Two qubits with antisymmetric exchange, and two modes with bond and transverse coupling

With Pauli matrices X, Y, Z and untruncated oscillators a and b, in units of a's quantum,
H = X₁Z₂ − Z₁X₂ + a†a + 1.5b†b + 0.2(X₁Z₂ − Z₁X₂)(a + a†) + 0.6X₂(b + b†).
Bound the ground energy E from below, by sums of squares and by constraints on the ground state's moments.

Bounds are rounded outwards (lower ones down, upper ones up). Gaps and percentages come from the printed numbers, unless stated otherwise.

H is real and commutes with Z₁X₂ and X₁Z₂(−1)^(b†b). A Ritz state with up to 6 quanta gives E ≤ −2.25898421, which is S ≈ 0.259 below the uncoupled level at −2.000. Dropping the squares A†A with A = 0.2(X₁Z₂ − Z₁X₂) + a and 1.5A†A with A = 0.4X₂ + b leaves −0.32 + X₁Z₂ − Z₁X₂ + 0.08Y₁Y₂, so E ≥ −2.4000, a gap of 0.54 S.

Any other squares A†A may be dropped too, if what remains acts on the qubits alone. Letting A combine a, a†, b, b† and qubit operators of the same symmetry gives −2.2660, closing 95% of that gap. Further terms in A, the best pair first, with the runners-up in brackets:
X₁Z₂b and X₁Z₂b†: −2.2625, 98% closed (in their place, the pair with Y₁Y₂b would reach about −2.2625 and that with iX₁Y₂b −2.2630).
Z₁a and Z₁a†: −2.25955, 99.6% closed (in their place, the pair with X₂a would reach about −2.25955 and that with iX₁Y₂a −2.25955).
iX₁Y₂a and iX₁Y₂a†: −2.25911, 99.9% closed (in their place, the pair with iY₁Z₂a would reach about −2.25911 and that with X₁Z₂a −2.25955).

Pruned and rounded, such a certificate is H = R + Σ Qᵢⱼvᵢ†vⱼ, with Q positive semidefinite and given by its lower triangle:
v = (X₂, iX₁Y₂, iY₁Z₂, b, b†, Z₁a, iX₁Y₂a, X₁Z₂b, X₁Z₂b†),
Q = [0.626; −0.379, 0.48; 0.135, 0.078, 0.283; 0.241, −0.084, 0.029, 0.735; 0.087, −0.056, 0.029, 0.005, 0.015; −0.1, 0, 0.1, 0, 0, 0.5; −0.1, 0, 0.1, 0, 0, 0, 0.5; −0.059, 0.216, 0.029, 0.015, 0.005, 0, 0, 0.735; −0.087, 0.056, −0.029, −0.005, −0.015, 0, 0, −0.005, 0.015].
Expanding reproduces H's terms with oscillators, for example:
X₂b: 0.241 + 0.087 + 0.216 + 0.056 = 0.6
X₁Z₂a: 0.1 + 0.1 = 0.2
Z₁X₂a: −0.1 − 0.1 = −0.2
a†a: 0.5 + 0.5 = 1
b†b: 0.735 + 0.015 + 0.735 + 0.015 = 1.5
Z₁b: −0.029 + 0.029 = 0
iX₁Y₂b: 0.059 − 0.087 + 0.084 − 0.056 = 0
iY₁Z₂b: −0.029 + 0.029 = 0
b²: 0.005 − 0.005 = 0
X₁Z₂b²: −0.005 + 0.005 = 0
What remains is R = −1.419 + 0.272X₁Z₂ − 0.27Y₁Y₂ − 0.844Z₁X₂, whose lowest eigenvalue gives E ≥ −2.265. This short version closes 96% of the first gap.

Allowing every A that is linear in the oscillators is the same as minimizing ⟨H⟩ over moments of degree 2 with all ⟨A†A⟩ ≥ 0, and gives −2.25911. An eigenstate also has ⟨[H, O]⟩ = 0, which that optimum violates. Of the most violated cases, these four gain most, with shares from unrounded bounds:
[H, Z₁b] = −0.6Z₁X₂ − 1.5Z₁b − 2iY₁Z₂b − 0.4i(Y₁Z₂ab + Y₁Z₂a†b) has the mean 0.0013. Imposed alone, it closes under 1% of what is left.
[H, X₂b] = −0.6 − 1.5X₂b + 2iX₁Y₂b + 0.4i(X₁Y₂ab + X₁Y₂a†b) has the mean 0.0013. Imposed alone, it closes under 1% of what is left.
[H, iX₁Y₂b] = −0.6X₁Z₂ + 2X₂b − 1.5iX₁Y₂b + 0.4(X₂ab + X₂a†b) − 1.2(X₁Z₂b² + X₁Z₂b†b) has the mean 0.0013. Imposed alone, it closes under 1% of what is left.
[H, iY₁Z₂b] = 0.6Y₁Y₂ − 2Z₁b − 1.5iY₁Z₂b − 0.4(Z₁ab + Z₁a†b) + 1.2(Y₁Y₂b² + Y₁Y₂b†b) has the mean −0.0013. Imposed alone, it closes under 1% of what is left.
A ground state has ⟨O†[H, O]⟩ ≥ 0 as well, since O cannot lower its energy. The cases that limit the fourth moments are
O = a²: ⟨0.4(X₁Z₂a†²a − Z₁X₂a†²a) + 2a†²a²⟩ ≤ 0.
O = ab: ⟨0.6X₂a†b†a + 0.2(X₁Z₂a†b†b − Z₁X₂a†b†b) + 2.5a†b†ab⟩ ≤ 0.
O = b²: ⟨1.2X₂b†²b + 3b†²b²⟩ ≤ 0.

In the table O runs over the products whose commutator fits the degree, and ⟨Oᵢ†[H, Oⱼ]⟩ is a positive matrix.
constraints | moments | lower bound | gap/S | time
degree 2: squares | 35 | −2.25911 | 4.9e-4 | 20 ms
and [H, O] | 35 | −2.259067 | 3.2e-4 | 20 ms
and O†[H, O] | 35 | −2.259067 | 3.2e-4 | 50 ms
degree 4: squares alone | 151 | −2.25911 | 4.9e-4 | 0.2 s
and O†[H, O] for O = a², ab, b² | 151 | −2.25898440 | 7.3e-7 | 0.1 s
and [H, O] | 151 | −2.25898434 | 5.0e-7 | 0.2 s
and O†[H, O] | 151 | −2.25898424* | 1.2e-7 | 0.3 s
*Proved, but the solver was too inaccurate to tell whether these constraints give more.
Squares of degree 4 alone gain nothing, as their quartic terms cannot cancel. The solver's residuals are bounded with the ground state's ‖aᵏψ‖ ≤ 0.4ᵏ and ‖bᵏψ‖ ≤ 0.4ᵏ, which follow from taking those powers for O. Maximizing ⟨H⟩ under the last row's constraints gives E ≤ −2.2589842 with no trial state.

With ⟨H⟩ held below the Ritz bound, the sixth row encloses these moments of the equal mixture of ground states:
moment | first row's optimum (uncertified) | proved
⟨X₁Z₂⟩ | −0.946 | [−0.9466, −0.9465]
⟨Z₁X₂⟩ | 1.000 | [0.9999, 1.0000]
⟨X₂b⟩ | −0.172 | [−0.1719, −0.1718]
⟨X₁Z₂a⟩ | −0.373 | [−0.3729, −0.3728]
⟨Z₁X₂a⟩ | 0.389 | [0.3893, 0.3894]
⟨a²⟩ | 0.152 | [0.1524, 0.1525]
⟨a†a⟩ | 0.152 | [0.1517, 0.1518]
⟨b†b⟩ | 0.032 | [0.0312, 0.0313]